BN¹¹⁺ at a bond length of 4, 5dσ state: a lower bound for an excited state, by cutting at its nodes

An electron moves around two fixed nuclei on the z axis: A, of charge 7, at z = −2, and B, of charge 5, at z = 2. Its distances are a from A and b from B. In atomic units, without the constant Coulomb energy between A and B,
  H = −∇²/2 + V, with V = −7/a − 5/b.
Use the prolate spheroidal coordinates λ = (a + b)/4 and μ = (a − b)/4, and let p = λ² − μ², so that λ ≥ 1, −1 ≤ μ ≤ 1 and V = μ/p − 6λ/p. The eigenfunctions with angular momentum 0 about the axis can be taken to be a function of λ times a function of μ. E is the energy of the one with two nodes in λ and two nodes in μ, named here by its united-atom limit. Numerically, E ≈ −2.53544 (computed). The task is to prove E ≥ −2.54 without a basis set.

On functions of λ and μ, 8p(H + 2.54) acts as the sum of
  L = −(λ² − 1)∂²/∂λ² − 2λ∂/∂λ + 20.32λ² − 48λ and
  M = −(1 − μ²)∂²/∂μ² + 2μ∂/∂μ + 8μ − 20.32μ².
Let F be L's eigenvalue with two nodes, and G be M's with two nodes. If −2.54 is replaced by a higher energy, F + G falls, because p > 0, and it vanishes at E. So the claim is that F + G ≥ 0. Numerically F ≈ 4.0839 and G ≈ −3.9981, so the two lower bounds can afford to lose 0.0858 between them.

To bound an eigenvalue with n nodes, cut the range at any n points. Vanishing there is n conditions, so by the min–max principle the eigenvalue is at least the lowest of the pieces' own lowest eigenvalues, for functions that vanish at the cuts. Nothing is lost if the cuts are at the true nodes. By Barta's inequality, a piece's lowest eigenvalue is at least the infimum of w = Lφ/φ, or Mφ/φ, for any smooth φ that is positive inside it. Take φ to be exp(−S) times a factor that vanishes at the cuts, with separate coefficients in S on each piece. Each round works on one variable, and first tries moving its cuts, if any are free to move. If there are none, or that wins back too little of the loss, it adds a term instead. The terms to try are drawn at random from a short list, with some constants sized from the computed mean of λ on its outermost piece. They are judged by the total over the pieces, since moving the cuts can share out a gain. Optimized values are only computed. The losses come from the printed numbers, as does the final percentage, which is rounded up.

A hydrogen-like 5d orbital with this energy has its radial nodes at r ≈ 0.966 and 2.14. At that distance from the axis in the midplane, λ = √(1 + 0.25r²), so first cut at λ = 1.1 and 1.5.
On 1 ≤ λ ≤ 1.1, with φ = (1.1 − λ) exp(−αλ),
  w = −α²(λ² − 1) + (2α − 48)λ + 20.32λ² − 2α(λ² − 1)/(1.1 − λ) + 2λ/(1.1 − λ).
The best choice is α ≈ 4.80, for which inf w ≈ 1.7.
On 1.1 ≤ λ ≤ 1.5, with φ = (1.5 − λ)(λ − 1.1) exp(−αλ),
  w = −α²(λ² − 1) + (2α − 48)λ + 20.32λ² − (2 + 5.2λ − 6λ²)/((1.5 − λ)(λ − 1.1)) + 2α(2.6 − 2λ)(λ² − 1)/((1.5 − λ)(λ − 1.1)).
The best choice is α ≈ 3.40, for which inf w ≈ 7.2.
On λ ≥ 1.5, with φ = (λ − 1.5) exp(−αλ),
  w = −α²(λ² − 1) + (2α − 48)λ + 20.32λ² + 2α(λ² − 1)/(λ − 1.5) − 2λ/(λ − 1.5).
The best choice is α ≈ 2.68, for which inf w ≈ −1.4.

First cut μ at the nodes of the united atom's spherical harmonic, μ = −0.58 and 0.58. With only μ in S, some piece has no bound (computed), so include μ² too.
On −1 ≤ μ ≤ −0.58, with φ = (−0.58 − μ) exp(−αμ − βμ²),
  w = 2β(1 − μ²) + (8 − 2α)μ − (4β + 20.32)μ² − 2α(1 − μ²)/(−0.58 − μ) − 2μ/(−0.58 − μ) − 4βμ(1 − μ²)/(−0.58 − μ) − (1 − μ²)(α + 2βμ)².
The best choice is α ≈ −1.60 and β ≈ −2.13, for which inf w ≈ −18.5.
On −0.58 ≤ μ ≤ 0.58, with φ = (0.58 + μ)(0.58 − μ) exp(−αμ − βμ²),
  w = 2β(1 − μ²) + (8 − 2α)μ − (4β + 20.32)μ² − (6μ² − 2)/((0.58 + μ)(0.58 − μ)) − 4αμ(1 − μ²)/((0.58 + μ)(0.58 − μ)) − 8βμ²(1 − μ²)/((0.58 + μ)(0.58 − μ)) − (1 − μ²)(α + 2βμ)².
The best choice is α ≈ 0.541 and β ≈ −0.576, for which inf w ≈ 4.2.
On 0.58 ≤ μ ≤ 1, with φ = (μ − 0.58) exp(−αμ − βμ²),
  w = 2β(1 − μ²) + (8 − 2α)μ − (4β + 20.32)μ² + 2α(1 − μ²)/(μ − 0.58) + 2μ/(μ − 0.58) + 4βμ(1 − μ²)/(μ − 0.58) − (1 − μ²)(α + 2βμ)².
The best choice is α ≈ 0.674 and β ≈ −1.33, for which inf w ≈ −3.7.

Round 1. The bounds lose 5.5 on F and 15 on G, so work on G. The lowest piece is −1 ≤ μ ≤ −0.58. A piece's level rises as it shrinks, so adjust the cuts numerically, towards equal bounds. Rounded, the new cuts are at μ = −0.876 and 0.462, and inf w on the pieces is −4.53, −4.63 and −4.61.

Round 2. The bounds lose 5.5 on F and 0.63 on G, so work on F. The lowest piece is λ ≥ 1.5. A piece's level rises as it shrinks, so adjust the cuts numerically, towards equal bounds. Rounded, the new cuts are at λ = 1.1 and 1.56, and inf w on the pieces is 1.67, 1.83 and 1.63.

Round 3. The bounds lose 2.5 on F and 0.63 on G, so work on F. An attempt to move the cuts gains little. The piece whose bound is furthest below its own computed level is λ ≥ 1.56, where the best S is about 2.6λ, for which w is 204.1, 15.4, 1.8, 14.0 and 86.2 at λ = 1.58, 1.72, 2, 2.7 and 4.07. Try another term in S:
  term | inf w on each piece
  1/λ | 1.88, 2.11, 6.07
  ln(3 + λ) | 1.89, 2.06, 2.83
  1/(3 + λ) | 1.89, 2.06, 3.92
Keep 1/λ, which has the highest total, so that S = αλ + β/λ.

Round 4. The bounds lose 2.2 on F and 0.63 on G, so work on F. The lowest piece is 1 ≤ λ ≤ 1.1. A piece's level rises as it shrinks, so adjust the cuts numerically, towards equal bounds. Rounded, the new cuts are at λ = 1.0936 and 1.523, and inf w on the pieces is 3.864, 3.896 and 3.878.

Round 5. The bounds lose 0.22 on F and 0.63 on G, so work on G. An attempt to move the cuts gains little. The piece whose bound is furthest below its own computed level is −0.876 ≤ μ ≤ 0.462, where the best S is about 1.296μ − 1.23μ², for which w is −2.12, −4.52, −2.93, −1.50 and −1.53 at μ = −0.8, −0.5, −0.2, 0.1 and 0.4. Try another term in S:
  term | inf w on each piece
  μ⁴ | −4.53, −4.15, −4.53
  ln(2 + μ) | −4.53, −4.03, −4.53
  1/(2 − μ) | −4.53, −3.84, −4.53
  1/(2 + μ) | −4.53, −4.10, −4.53
  μ³ | −4.53, −3.83, −4.53
Keep μ³, which has the highest total, so that S = αμ + βμ² + γμ³.

Round 6. The bounds lose 0.22 on F and 0.53 on G, so work on G. The lowest piece is 0.462 ≤ μ ≤ 1. A piece's level rises as it shrinks, so adjust the cuts numerically, towards equal bounds. Rounded, the new cuts are at μ = −0.8785 and 0.5313, and inf w on the pieces is −4.072, −4.065 and −4.067.

Round 7. The bounds lose 0.22 on F and 0.074 on G, so work on F. An attempt to move the cuts gains little. The piece whose bound is furthest below its own computed level is λ ≥ 1.523, where the best S is about 4.0008λ + 5.64/λ, for which w is 36.90, 5.28, 3.91, 3.98 and 6.47 at λ = 1.55, 1.69, 1.97, 2.66 and 4.04. Try another term in S:
  term | inf w on each piece
  ln(3 + λ) | 3.887, 3.942, 4.053
  ln(λ) | 3.887, 3.942, 4.072
  1/(1 + λ) | 3.887, 3.942, 4.086
  ln(1 + λ) | 3.887, 3.942, 4.064
  λ³ | 3.887, 3.939, 3.878
On the unbounded piece, λ² or λ³ would send w to −∞, so neither is ever used there, and the last entry in such a row is just the old bound.
Keep 1/(1 + λ), which has the highest total, so that S = αλ + β/λ + γ/(1 + λ).

Round 8. The bounds lose 0.20 on F and 0.074 on G, so work on F. The lowest piece is 1 ≤ λ ≤ 1.0936. A piece's level rises as it shrinks, so adjust the cuts numerically, towards equal bounds. Rounded, the new cuts are at λ = 1.09326 and 1.52153, and inf w on the pieces is 4.000, 3.997 and 3.998.

Round 9. The bounds lose 0.087 on F and 0.074 on G, so work on F. An attempt to move the cuts gains little. The piece whose bound is furthest below its own computed level is λ ≥ 1.52153, where the best S is about 3.53306λ + 10.24/λ − 14.4/(1 + λ), for which w is 29.336, 4.261, 4.090, 4.317 and 21.390 at λ = 1.54, 1.69, 1.97, 2.66 and 4.04. Try another term in S:
  term | inf w on each piece
  ln(3 + λ) | 4.001, 3.998, 4.023
  λ² | 4.001, 3.998, 3.998
  λ³ | 4.001, 3.998, 3.998
  1/(3 + λ) | 4.001, 3.998, 4.056
Keep 1/(3 + λ), which has the highest total, so that S = αλ + β/λ + γ/(1 + λ) + δ/(3 + λ).

Round 10. The bounds lose 0.086 on F and 0.074 on G, so work on F. The lowest piece is 1.09326 ≤ λ ≤ 1.52153. A piece's level rises as it shrinks, so adjust the cuts numerically, towards equal bounds. Rounded, the new cuts are at λ = 1.0932 and 1.521, and inf w on the pieces is 4.021, 4.034 and 4.024.

Round 11. The bounds lose 0.063 on F and 0.074 on G, so work on G. An attempt to move the cuts gains little. The piece whose bound is furthest below its own computed level is −0.8785 ≤ μ ≤ 0.5313, where the best S is about 1.6786μ − 1.3271μ² − 0.376μ³, for which w is −3.904, −4.062, −3.890, −3.647 and −4.018 at μ = −0.8, −0.5, −0.2, 0.1 and 0.4. Try another term in S:
  term | inf w on each piece
  μ⁴ | −4.072, −3.980, −4.066
  1/(2 + μ) | −4.072, −3.986, −4.066
  ln(1 + μ²) | −4.072, −4.046, −4.066
  μ⁶ | −4.072, −3.991, −4.066
Keep μ⁴, which has the highest total, so that S = αμ + βμ² + γμ³ + δμ⁴.

Round 12. The bounds lose 0.063 on F and 0.074 on G, so work on G. The lowest piece is −1 ≤ μ ≤ −0.8785. A piece's level rises as it shrinks, so adjust the cuts numerically, towards equal bounds. Rounded, the new cuts are at μ = −0.87887 and 0.53886, and inf w on the pieces is −4.0030, −4.0024 and −4.0026.

The bounds are now about 4.0214 and −4.0030, whose sum is safely positive. So it is enough to prove F ≥ 4.01 and G ≥ −4.01. On each piece, try subsets of the terms, and keep the fewest that leave room for rounding. Round their coefficients one at a time, optimizing the rest again. With these rounded coefficients, each piece's inequality is one for a polynomial on an interval, and is proved by Bernstein subdivision:
  1 ≤ λ ≤ 1.0932: φ = (1.0932 − λ) exp(−S) with S = 40.62λ − 108/(1 + λ) + 1000/(3 + λ) gives w ≥ 4.01
  1.0932 ≤ λ ≤ 1.521: φ = (1.521 − λ)(λ − 1.0932) exp(−S) with S = 3.974λ + 3.1/(1 + λ) gives w ≥ 4.01
  λ ≥ 1.521: φ = (λ − 1.521) exp(−S) with S = 4.438λ + 15.9/λ − 55/(1 + λ) + 100/(3 + λ) gives w ≥ 4.01
  −1 ≤ μ ≤ −0.87887: φ = (−0.87887 − μ) exp(−S) with S = 3.56μ − 0.17μ² gives w ≥ −4.01
  −0.87887 ≤ μ ≤ 0.53886: φ = (0.53886 − μ)(0.87887 + μ) exp(−S) with S = 1.72μ − 1.396μ² − 0.59μ³ − 0.13μ⁴ gives w ≥ −4.01
  0.53886 ≤ μ ≤ 1: φ = (μ − 0.53886) exp(−S) with S = 1.091μ − 1.78μ² + 0.12μ⁴ gives w ≥ −4.01
Hence F + G ≥ 0, and E ≥ −2.54, which is within 0.18% of the computed E.